Weighted Anderson clusters for a spin-½ Heisenberg strip with three sites, one triangle and two squares per cell

Each cell n ∈ ℤ has spins aₙ, bₙ and cₙ of length ½ (ħ = 1), and

H = Σₙ [aₙ·bₙ + aₙ·cₙ + aₙ·aₙ₊₁ + bₙ·cₙ + bₙ·bₙ₊₁ + cₙ·aₙ₊₂].

Bound the ground-state energy per cell, e, by sharing each coupling among its copies in a finite cluster, equally and then optimally.

Gaps come from the printed, rounded bounds.

If the translates of K add up to H, then e is at least K's lowest level. All bounds are verified and rounded outwards. On the consecutive sites b₁, c₁, a₂, b₂, c₂, a₃ (written b₁…a₃), equal shares give

K = a₂·b₂ + a₂·c₂ + a₂·a₃ + (1/2) (b₁·c₁ + b₂·c₂) + b₁·b₂ + c₁·a₃.

The sectors of K begin at −2.4084 for total spin 0 (5 multiplets), −1.818 for 1 (9), −0.661 for 2 (5) and 1.5 for 3 (1). So e ≥ −2.409.

On c₁…c₃, equal shares give

K = (1/2) (a₂·b₂ + a₃·b₃ + a₂·c₂ + a₃·c₃ + b₂·c₂ + b₃·c₃) + a₂·a₃ + b₂·b₃ + c₁·a₃.

The sectors of K begin at −2.168 for total spin ½ (14 multiplets), −1.883 for 3/2 (14), −0.552 for 5/2 (6) and 1.5 for 7/2 (1). So e ≥ −2.168.

The lowest multiplet has ⟨a₂·b₂⟩ = −0.007 and ⟨a₃·b₃⟩ = −0.045; ⟨a₂·c₂⟩ = −0.54 and ⟨a₃·c₃⟩ = −0.19; ⟨b₂·c₂⟩ = −0.10 and ⟨b₃·c₃⟩ = −0.20. To first order, moving part of a positive coupling to a copy with a higher mean raises the level, though the joint optimum need not follow this for every copy. Optimizing and rounding gives

K = 0.25 a₂·b₂ + 0.75 a₃·b₃ + a₃·c₃ + a₂·a₃ + 0.25 b₂·c₂ + 0.75 b₃·c₃ + b₂·b₃ + c₁·a₃.

The sectors of K begin at −2.1122 for total spin ½, −2.076 for 3/2, −0.891 for 5/2 and 1.5 for 7/2. So e ≥ −2.113. This cluster's −2.112 in the table below uses the shares before rounding.

Matrix-product states of bond dimension χ give e ≤ −1.299 (χ = 2), −1.514 (χ = 4), −1.604 (χ = 8), −1.631 (χ = 16), −1.642 (χ = 32) and −1.644 (χ = 48). For 11 of the 24 clusters tried, picked by their results, the table has the lower bound with equal shares, that level's total spin, and the bound with optimized shares. A gap is the distance to −1.644 as a fraction of |e| ≈ 1.644.

cluster | spins | states | equal shares | total spin | gap | optimized | gap | time
b₁…a₃ | 6 | 64 | −2.409 | 0 | 47% | −2.384 | 45% | 0.03 s
c₁…c₃ | 7 | 128 | −2.168 | ½ | 32% | −2.112 | 28% | 0.06 s
b₁…c₃ | 8 | 256 | −2.048 | 0 | 25% | −1.914 | 16% | 0.1 s
b₁…a₄ | 9 | 512 | −1.926 | ½ | 17% | −1.786 | 8.6% | 0.1 s
b₁…b₄ | 10 | 1024 | −1.912 | 0 | 16% | −1.773 | 7.8% | 0.3 s
c₁…a₅ | 11 | 2048 | −1.864 | ½ | 13% | −1.763 | 7.2% | 0.4 s
a₁…c₄ | 12 | 4096 | −1.952 | 0 | 19% | −1.759 | 7.0% | 1 s
b₁…a₅ | 12 | 4096 | −1.867 | 0 | 14% | −1.744 | 6.1% | 0.8 s
c₁…b₅ | 12 | 4096 | −1.843 | 0 | 12% | −1.752 | 6.6% | 0.6 s
b₁…b₅ | 13 | 8192 | −1.848 | ½ | 12% | −1.724 | 4.9% | 1 s
c₁…a₆ | 14 | 16384 | −1.792 | 1 | 9.0% | −1.715 | 4.3% | 4 s

So −1.715 ≤ e ≤ −1.644. The lower bound comes from the row c₁…a₆, by a separate certificate that is not printed. Optimized, b₁…a₄ already beats the −1.792 of 14 spins with equal shares.

On c₁…a₆, the rounded shares below, listed from left to right, prove e ≥ −1.717. This cluster's −1.715 in the table above uses the shares before rounding. At the optimum, some state of the lowest level gives all copies of a term one mean. The means are uncertified.

term | copies' means at equal shares | new shares | common mean at the optimum | trial state
aₙ·bₙ | −0.06, −0.09, −0.04, −0.02 | 0.07, 0.33, 0.3, 0.3 | −0.030 | 0.019
aₙ·cₙ | −0.46, −0.28, −0.28, −0.28 | 0.1, 0.32, 0.33, 0.25 | −0.313 | −0.285
aₙ·aₙ₊₁ | −0.38, −0.29, −0.32, −0.33 | 0.11, 0.33, 0.37, 0.19 | −0.312 | −0.320
bₙ·cₙ | −0.09, −0.14, −0.15, −0.29 | 0.19, 0.41, 0.32, 0.08 | −0.207 | −0.285
bₙ·bₙ₊₁ | −0.60, −0.27, −0.57 | 0.29, 0.5, 0.21 | −0.438 | −0.381
cₙ·aₙ₊₂ | −0.39, −0.39, −0.40, −0.55 | 0.18, 0.35, 0.39, 0.08 | −0.416 | −0.393

Periodic rings have the uncertified energies per cell −1.4175 for 3 cells (above [−1.715, −1.644]), −1.7295 for 4 (below) and −1.5886 for 5 (above).

With coupling J on cₙ·aₙ₊₂, the cluster c₁…c₃ has these rounded best shares. The upper bounds use χ ≤ 16.

J | equal-share bound | shares of aₙ·bₙ | aₙ·cₙ | bₙ·cₙ | e ≥ | e ≤
0.25 | −1.886 | 0.4, 0.6 | 0.3, 0.7 | 0.4, 0.6 | −1.884 | −1.420
0.5 | −1.944 | 0.25, 0.75 | 0.25, 0.75 | 0.5, 0.5 | −1.933 | −1.474
1.5 | −2.472 | 0.25, 0.75 | 0, 1 | 0.25, 0.75 | −2.373 | −1.858
2 | −2.807 | 0.25, 0.75 | 0, 1 | 0.25, 0.75 | −2.685 | −2.152